Ground-state bootstrap of a soft mode with two components

On the whole of ℝ², with ħ = 1, H = ½(p_x² + p_y²) + V and
  V = −(x² + y²) + (x² + y²)² − 0.25x²y² + 0.5(x + y) − 0.5xy.
Bound the ground energy E₀ on both sides.

Bounds, including derived ones, are rounded outwards (lower ones down, upper ones up). Widths and growth factors come from the printed numbers, and keep two significant digits.

Expanded, V = x⁴ + 1.75x²y² + y⁴ − x² − 0.5xy − y² + 0.5x + 0.5y. The ground state is invariant under (x, y) → (y, x). The partial derivatives of V are
  V_x = 4x³ + 3.5xy² − 2x − 0.5y + 0.5
  V_y = 3.5x²y + 4y³ − 0.5x − 2y + 0.5
Stationarity, ⟨[H, O]⟩ = 0, gives
  O = xp_x: ⟨p_x²⟩ = 4⟨x⁴⟩ + 3.5⟨x²y²⟩ − 2⟨x²⟩ − 0.5⟨xy⟩ + 0.5⟨x⟩
  O = p_x: 4⟨x³⟩ + 3.5⟨xy²⟩ − 2⟨x⟩ − 0.5⟨y⟩ + 0.5 = 0
So E₀ = ⟨ε⟩, with ε = 3x⁴ + 5.25x²y² + 3y⁴ − 2x² − xy − 2y² + 0.75x + 0.75y.

Every state has ⟨O†O⟩ ≥ 0, and the ground state also has ⟨O†[H, O]⟩ ≥ 0, as O cannot lower its energy. For O = ∂_x + W, with a polynomial W, these are ⟨P⟩ ≥ 0 and ⟨N⟩ ≥ 0, where
  P = xV_x + W² − W_x, N = ½V_xx − 2WV_x + 0.5|∇W|², and likewise in the other variables.

From below:
  O = ∂_x + 0.4 + 1.1x − 0.3y − 0.4x² − 0.4y²: P₁ = 4.16x⁴ + 3.82x²y² + 0.16y⁴ − 0.88x³ + 0.24x²y − 0.88xy² + 0.24y³ − 1.11x² − 1.16xy − 0.23y² + 2.18x − 0.24y − 0.94
  O = ∂_y + 0.4 − 0.3x + 1.1y − 0.4x² − 0.4y²: P₂ = 0.16x⁴ + 3.82x²y² + 4.16y⁴ + 0.24x³ − 0.88x²y + 0.24xy² − 0.88y³ − 0.23x² − 1.16xy − 1.11y² − 0.24x + 2.18y − 0.94
  ε − 0.5P₁ − 0.5P₂ = 0.84x⁴ + 1.43x²y² + 0.84y⁴ + 0.32x³ + 0.32x²y + 0.32xy² + 0.32y³ − 1.33x² + 0.16xy − 1.33y² − 0.22x − 0.22y + 0.94
This equals 0.28 + vᵀGv, where the positive pivots of G's Gaussian elimination show that it is a sum of squares:
  v = (y², xy, x², y, x, 1), G = [0.84, 0, 0.688, 0.16, 0.127, −0.695; 0, 0.054, 0, 0.033, 0.0328, 0.0289; 0.688, 0, 0.84, 0.1272, 0.16, −0.695; 0.16, 0.033, 0.1272, 0.06, 0.0511, −0.11; 0.127, 0.0328, 0.16, 0.0511, 0.06, −0.11; −0.695, 0.0289, −0.695, −0.11, −0.11, 0.66], pivots ≈ 0.84, 0.054, 0.28, 0.0093, 0.0033, 0.011
Hence E₀ ≥ 0.28.

From above:
  O = ∂_x + 2.3x: N₃ = −18.4x⁴ − 16.1x²y² + 15.2x² + 2.3xy + 1.75y² − 2.3x + 1.645
  O = ∂_y + 2.3y: N₄ = −16.1x²y² − 18.4y⁴ + 1.75x² + 2.3xy + 15.2y² − 2.3y + 1.645
  −ε − 0.2N₃ − 0.2N₄ + 0.1V_x + 0.1V_y = 0.68x⁴ + 1.19x²y² + 0.68y⁴ + 0.4x³ + 0.35x²y + 0.35xy² + 0.4y³ − 1.39x² + 0.08xy − 1.39y² − 0.54x − 0.54y − 0.558
This equals −1.56 + vᵀGv:
  v = (y², x², y, x, 1), G = [0.68, 0.595, 0.2, 0.175, −0.77; 0.595, 0.68, 0.175, 0.2, −0.77; 0.2, 0.175, 0.15, 0.04, −0.27; 0.175, 0.2, 0.04, 0.15, −0.27; −0.77, −0.77, −0.27, −0.27, 1.002], pivots ≈ 0.68, 0.16, 0.091, 0.090, 0.024
Hence E₀ ≤ 1.56.

Give weight 1 to x and y and weight 2 to each momentum. Both conditions, for all O up to a total weight, and stationarity, for products of two such O, form a semidefinite program in the moments. Its least and greatest ⟨H⟩ bound E₀, and its duals are checked exactly. The width between the bounds is relative to the zero-point energy, E₀ − min V ≈ 1.78.

constraints | free moments | lower | upper | width | seconds
⟨V⟩ with position moments only | 8 | −1.0375 | none | — | 0.02
weight 2, without ⟨O†[H, O]⟩ ≥ 0 | 7 | 0.34 | none | — | 0.02
weight 2 (8 operators) | 10 | 0.34 | 1.35 | 0.57 | 0.03
weight 3 (16 operators) | 20 | 0.735 | 0.823 | 0.049 | 0.06
weight 4 (30 operators) | 30 | 0.746959 | 0.7488 | 0.0010 | 0.2
weight 5 (50 operators) | 48 | 0.74700755 | 0.7470128 | 2.9×10⁻⁶ | 0.8
weight 6 (80 operators) | 65 | 0.74700781 | 0.74700784 | 1.7×10⁻⁸ | 3

Trial states give E₀ ≤ 0.764 (Hartree product) and E₀ ≤ 0.74700782 (44 oscillator states a variable). The bootstrap's upper bound passes the first at weight 4.

With constraints left out at weight 4, each bound's distance from the opposite end of the best interval, [0.74700781, 0.74700782], grows by the factor in brackets:

restriction | lower | upper
momenta appear in no product | 0.721 (×530) | 1.31 (×310)
no product of two momenta | 0.74647 (×11) | 0.7506 (×2.0)
⟨O†O⟩ only without momenta | 0.51 (×4900) | 0.845 (×55)
⟨O†[H, O]⟩ ≥ 0 only to weight 3, stationarity kept | 0.7396 (×150) | 0.821 (×41)
⟨O†O⟩ only to weight 3 | 0.7419 (×100) | 0.774 (×15)

The same constraints bound other means. The further columns are uncertified.

mean of | certified at weight 4 | a loose optimum at weight 2, without ⟨O†[H, O]⟩ ≥ 0 | Hartree product state
x | [−0.2424, −0.2408] | −0.10 | −0.24
x² | [0.36306, 0.36383] | 0.44 | 0.36
xy | [0.07223, 0.07317] | 0.077 | 0.058
x⁴ | [0.33547, 0.33638] | 0.22 | 0.32
p_x² | [0.8727, 0.8747] | 0.59 | 0.88

The covariance of x and y is in [0.0134, 0.0152], so they are correlated. O = x − y + 0.06x² − 0.06y² − 0.07x³ + 0.07x²y − 0.07xy² + 0.07y³ has zero mean, ⟨O[H, O]⟩ ≤ 0.7911 and ⟨O²⟩ ≥ 0.4665, so E₁ − E₀ ≤ 1.696 (diagonalization gives 1.499). The harmonic approximation min V + ½Σω, with min V ≈ −1.037 and ω ≈ 1.48, 2.70, gives 1.053, which is provably too high.